Two-electron density-matrix bounds for CN₂O₂ (SMILES N#C[N+](=O)[O-]) with N–O at 2.4 Å, (10e, 10o)

The model geometry is planar C2v, with these bond lengths in Å: C–N1 1.14; C–N2 1.42; N2–O1, N2–O2 1.20. Angles: N1–C–N2 180°, O1–N2–C 116°. From there N2–O1 and N2–O2 are set to 2.4 Å, the pieces moving rigidly. H is the Coulomb Hamiltonian of 10 electrons in the 10 natural orbitals of a ¹A₁ CASSCF/def2-SVP solution, with 13 inner orbitals (9 a₁, 1 b₁, 3 b₂) kept full. This finite model is defined by its integrals in double precision, and its lower bounds say nothing about the continuum.

Orbitals (C2v labels; main atomic weights):
1 (a₁): on N2; N2 2s 71%, N2 2p 27%
2 (b₁): π(C–N1); N1 2p 60%, C 2p 36%
3 (b₂): in-plane π(C–N1); C 2p 51%, N1 2p 44%
4 (b₂): nonbonding; O 2p 100%
5 (a₂), 6 (b₁): nonbonding π; O 2p 100%
7 (a₁): nonbonding; O 2p 99%
8 (b₂): in-plane π*(C–N1); N1 2p 47%, N2 2p 28%
9 (b₁): π*(C–N1); C 2p 54%, N1 2p 39%
10 (b₂): mixed; N2 2p 62%, C 2p 25%

The determinant Φ with occupations |2222200000⟩ lies at −295.1544 hartree. E is H's lowest singlet eigenvalue, in millihartree (mEh) from there, and −E will be called the correlation energy. How closely does each positivity condition bound E, and what does it forbid?

Energy bounds are rounded outwards (lower ones down, upper ones up). The gaps and percentages that follow come from the printed numbers, and are rounded down where marked ≥.

⟨H⟩ is linear in the one- and two-electron density matrices (the moments), so its minimum under conditions that every state obeys is a lower bound, here certified in interval arithmetic. The minimizing moments are called the optimum. With annihilators a, occupations n = a†a and their total N, ⟨B†B⟩ ≥ 0 for any linear combination B of monomials aa (D), a†a† (Q) or a†a (G). For aaa (T1) or a†aa (T2), the three-electron terms cancel in ⟨B†B + BB†⟩ ≥ 0. The moments are spin-invariant, and obey the sum rules ⟨X(N − 10)⟩ = ⟨XS_z⟩ = 0 for X = 1 or a†a. So the 10 electrons form 15 singlet and 30 triplet pairs, as do the 10 holes. The 737 distinct moments fill blocks of these sizes.
operators | A₁ | A₂ | B₁ | B₂
D, Q, spin 0 | 20 | 14 | 10 | 11
D, Q, spin 1 | 10 | 14 | 10 | 11
G, spin 0 | 30 | 28 | 20 | 22
G, spin 1 | 30 | 28 | 20 | 22
T1, spin 1/2 | 78 | 77 | 87 | 88
T1, spin 3/2 | 30 | 34 | 30 | 26
T2, spin 1/2 | 236 | 232 | 264 | 268
T2, spin 3/2 | 108 | 111 | 117 | 114

H couples Φ by V = 604 mEh to a function with occupations |2221111000⟩ that lies Δ = 713 above it, so those two alone reach about Δ/2 − √(V² + Δ²/4) = −345. Full CI (4,960 ¹A₁ functions) gives a state Ψ with the leading weights |2221111000⟩ 0.230, |2222200000⟩ 0.177, |2222020000⟩ 0.176, |2220202000⟩ 0.170, |2220022000⟩ 0.168, |2111111110⟩ 0.0049 and occupations 1.957, 1.945, 1.933, 1.017, 1.004, 0.996, 0.983, 0.074, 0.054, 0.037. With such a weight, Φ may lie well above the Hartree–Fock determinant, which would make relative gaps look smaller. Ψ proves E ≤ −837.645 and is numerically exact, so a lower bound's gap to that is its own slack. Among cheaper upper bounds, CISD (100 functions) gives −665, CISDT (526 functions) gives −666 and CISDTQ (1,703 functions) gives −812.

In the ladder, Pauli caps each spin orbital at one electron. An eigenvalue is the least value of a condition's mean square over B with coefficients of norm 1, and the last column has those below −10⁻⁵ of the next two conditions, at each optimum.
conditions | E ≥ | gap | gap over −E | seconds | eigenvalues
D | −5766 | 4928.355 | 588% | 0.3 | Q −4.0, G −20
D+Pauli | −5182 | 4344.355 | 519% | 0.4 | Q −1.0, G −7.7
DQ | −3877 | 3039.355 | 363% | 0.4 | G −4.0, T1 −0.50
DG | −849.20 | 11.555 | 1.4% | 0.6 | Q −0.097, T1 −0.096
DQG | −843.73 | 6.085 | 0.73% | 0.7 | T1 −0.035, T2 −0.055
DQG+T1 | −840.28 | 2.635 | 0.31% | 1.9 | T2 −0.0070
DQG+T2 | −838.387 | 0.742 | 0.089% | 16 | T1 −0.00003
DQG+T1+T2 | −838.383 | 0.738 | 0.088% | 18 | –

D alone lets orbital 1 [on N2] hold 4.90 electrons, and Pauli closes 12% of the D gap.

The D+Pauli optimum violates Q, for example on orbital 4 [nonbonding]. For B = a†₄↑a†₄↓, B†B = (1−n₄↑)(1−n₄↓) = 1 − n₄↑ − n₄↓ + n₄↑n₄↓ has the mean 0.367 in Ψ, but −0.999 in that optimum. In all, Q closes 30% of the D+Pauli gap. Imposing this inequality alone gives E ≥ −5176, or 0.5% of the gain from Q.

The DQ optimum violates G, for example on orbitals 5, 6 [nonbonding π]. Take B₁ = a†₆↑a₅↓ and B₂ = a†₅↑a₆↓.
rounded mean of | Ψ | DQ
B₁†B₁ = n₅↓(1−n₆↑) = n₅↓ − n₅↓n₆↑ | 0.460 | −0.495
B₂†B₂ = (1−n₅↑)n₆↓ = n₆↓ − n₅↑n₆↓ | 0.456 | −0.495
B₁†B₂ = a†₅↓a₆↑a†₅↑a₆↓ = −a†₅↑a†₅↓a₆↓a₆↑ | 0.375 | 1.491
The last column's −0.495 for B₁ is already impossible, and the cross term makes it worse. For B = B₁ − B₂, ⟨B†B⟩ = −0.495 − 0.495 − 2×1.491 = −3.972, against 0.166 in Ψ. In all, G closes 99.8% of the DQ gap. Imposing this 2×2 block alone gives E ≥ −3871, or 0.2% of the gain from G. All of G on these 2 orbitals gives E ≥ −3869, or 0.3% of that gain.

The DG optimum violates Q, for example on orbitals 1 [on N2] and 4, 7 [nonbonding]. Take B₁ = a†₇↑a†₇↓, B₂ = a†₄↑a†₄↓ and B₃ = a†₁↑a†₁↓.
rounded mean of | Ψ | DG
B₁†B₁ = (1−n₇↑)(1−n₇↓) = 1 − n₇↑ − n₇↓ + n₇↑n₇↓ | 0.383 | 0.424
B₂†B₂ = (1−n₄↑)(1−n₄↓) = 1 − n₄↑ − n₄↓ + n₄↑n₄↓ | 0.367 | 0.400
B₃†B₃ = (1−n₁↑)(1−n₁↓) = 1 − n₁↑ − n₁↓ + n₁↑n₁↓ | 0.021 | 0.023
B₁†B₂ = a₇↓a₇↑a†₄↑a†₄↓ = a†₄↑a†₄↓a₇↓a₇↑ | −0.375 | −0.415
B₁†B₃ = a₇↓a₇↑a†₁↑a†₁↓ = a†₁↑a†₁↓a₇↓a₇↑ | 0.000 | −0.081
B₂†B₃ = a₄↓a₄↑a†₁↑a†₁↓ = a†₁↑a†₁↓a₄↓a₄↑ | 0.000 | −0.036
For B = B₁ + B₂ + B₃, the last column gives ⟨B†B⟩ = 0.424 + 0.400 + 0.023 − 2×0.415 − 2×0.081 − 2×0.036 = −0.217, against 0.021 in Ψ. In all, Q closes 47% of the DG gap. Imposing this 3×3 block alone gives E ≥ −848.87, or 6.0% of the gain from Q. All of Q on these 3 orbitals gives E ≥ −848.50, or 13% of that gain.

The DQG optimum violates T1, for example on orbitals 4 [nonbonding], 5 [nonbonding π] and 7 [nonbonding]. Take B₁ = a₅↑a₄↓a₄↑ and B₂ = a₇↓a₇↑a₅↑ (braces are anticommutators).
rounded mean of | Ψ | DQG
{B₁†, B₁} = n₄↑n₄↓n₅↑ + (1−n₄↑)(1−n₄↓)(1−n₅↑) = 1 − n₄↑ − n₄↓ − n₅↑ + n₄↑n₄↓ + n₄↑n₅↑ + n₄↓n₅↑ | 0.375 | 0.467
{B₂†, B₂} = n₅↑n₇↑n₇↓ + (1−n₅↑)(1−n₇↑)(1−n₇↓) | 0.375 | 0.322
{B₁†, B₂} = [n₅↑ + (1−n₅↑)]a†₄↑a†₄↓a₇↓a₇↑ = a†₄↑a†₄↓a₇↓a₇↑ | −0.375 | −0.396
In the last column the cross term's size exceeds the Cauchy–Schwarz limit √(0.467×0.322) = 0.388. For B = 3B₁ + 4B₂, ⟨B†B + BB†⟩ = 9×0.467 + 16×0.322 − 24×0.396 = −0.149, against 0.375 in Ψ. In all, T1 closes 57% of the DQG gap. Imposing this 2×2 block alone gains next to nothing. All of T1 on these 3 orbitals gains next to nothing.

The DQG optimum violates T2, for example on orbitals 4 [nonbonding], 5, 6 [nonbonding π] and 7 [nonbonding]. Take B₁ = a†₇↓a₅↑a₄↑ and B₂ = a†₅↓a₆↑a₅↑.
rounded mean of | Ψ | DQG
{B₁†, B₁} = n₄↑n₅↑(1−n₇↓) + (1−n₄↑)(1−n₅↑)n₇↓ = n₇↓ + n₄↑n₅↑ − n₄↑n₇↓ − n₅↑n₇↓ | 0.375 | 0.469
{B₂†, B₂} = n₅↑(1−n₅↓)n₆↑ + (1−n₅↑)n₅↓(1−n₆↑) | 0.166 | 0.121
{B₁†, B₂} = [n₅↑ + (1−n₅↑)]a†₄↑a†₅↓a₇↓a₆↑ = a†₄↑a†₅↓a₇↓a₆↑ | 0.250 | 0.254
For B = B₁ − 2B₂, the last column gives ⟨B†B + BB†⟩ = 0.469 + 4×0.121 − 4×0.254 = −0.063, against 0.039 in Ψ. In all, T2 closes 88% of the DQG gap. Imposing this 2×2 block alone gives E ≥ −843.71, or 0.4% of the gain from T2. All of T2 on these 4 orbitals gives E ≥ −843.69, or 0.7% of that gain.

The DQG+T1 optimum violates T2, for example on orbitals 2 [π(C–N1)] and 4, 7 [nonbonding]. Take B₁ = n₂↑a₄↑, B₂ = a†₄↓a₇↓a₇↑, B₃ = n₇↑a₄↑ and B₄ = n₇↓a₄↑, with {B₁†, B₂} = 0.
rounded mean of | Ψ | DQG+T1
{B₁†, B₁} = n₂↑n₄↑ + n₂↑(1−n₄↑) = n₂↑ | 0.9727 | 0.9697
{B₂†, B₂} = (1−n₄↓)n₇↑n₇↓ + n₄↓(1−n₇↑)(1−n₇↓) | 0.7499 | 0.7500
{B₃†, B₃} = n₄↑n₇↑ + (1−n₄↑)n₇↑ | 0.4917 | 0.4901
{B₄†, B₄} = n₄↑n₇↓ + (1−n₄↑)n₇↓ | 0.4917 | 0.4901
{B₁†, B₃} = n₂↑n₄↑n₇↑ + n₂↑(1−n₄↑)n₇↑ = n₂↑n₇↑ | 0.4782 | 0.4853
{B₁†, B₄} = n₂↑n₄↑n₇↓ + n₂↑(1−n₄↑)n₇↓ = n₂↑n₇↓ | 0.4782 | 0.4847
{B₂†, B₃} = a†₇↑a₇↑a₄↑a†₇↑a†₇↓a₄↓ = −a†₇↑a†₇↓a₄↓a₄↑ | 0.3748 | 0.3747
{B₂†, B₄} = a†₇↓a₇↓a₄↑a†₇↑a†₇↓a₄↓ = −a†₇↑a†₇↓a₄↓a₄↑ | 0.3748 | 0.3747
{B₃†, B₄} = n₄↑n₇↑n₇↓ + (1−n₄↑)n₇↑n₇↓ = n₇↑n₇↓ | 0.3667 | 0.3652
For B = B₁ + B₂ − B₃ − B₄, the last column gives ⟨B†B + BB†⟩ = 0.9697 + 0.7500 + 0.4901 + 0.4901 − 2×0.4853 − 2×0.4847 − 2×0.3747 − 2×0.3747 + 2×0.3652 = −0.0085, against 0.0274 in Ψ. In all, T2 closes 72% of the DQG+T1 gap. Imposing this 4×4 block alone gains next to nothing. All of T2 on these 3 orbitals gains next to nothing.

The optima's moments, here and above, are uncertified. In this selection, n with no arrow counts both spins, and S is an orbital's spin.
rounded mean of | Ψ | DQG+T1+T2 | DQG+T1 | DQG | DQ
n₁ | 1.957 | 1.956 | 1.955 | 1.950 | 1.000
n₂ | 1.945 | 1.943 | 1.939 | 1.935 | 1.000
n₃ | 1.933 | 1.932 | 1.929 | 1.923 | 1.000
n₄ | 1.017 | 1.018 | 1.021 | 1.035 | 1.000
n₅ | 1.004 | 1.004 | 1.006 | 1.013 | 1.000
n₆ | 0.996 | 0.996 | 0.995 | 0.988 | 1.000
n₇ | 0.983 | 0.982 | 0.980 | 0.967 | 1.000
n₈ | 0.074 | 0.075 | 0.080 | 0.088 | 1.000
n₉ | 0.054 | 0.056 | 0.058 | 0.059 | 1.000
n₁₀ | 0.037 | 0.037 | 0.037 | 0.041 | 1.000
a†₆↑a†₆↓a₅↓a₅↑ | −0.375 | −0.376 | −0.375 | −0.408 | −1.491
a†₇↑a†₇↓a₄↓a₄↑ | −0.375 | −0.375 | −0.375 | −0.396 | −0.002
a†₈↑a†₈↓a₃↓a₃↑ | −0.129 | −0.129 | −0.131 | −0.141 | −0.001
S₄·S₅ | −0.125 | −0.124 | −0.126 | −0.089 | 0.000
S₄·S₆ | −0.125 | −0.124 | −0.123 | −0.104 | 0.000

So −838.383 ≤ E ≤ −837.645. CISD provably holds at least 665/843.73 ≥ 78.8% of the correlation energy by DQG, and 665/838.383 ≥ 79.3% by DQG+T1+T2.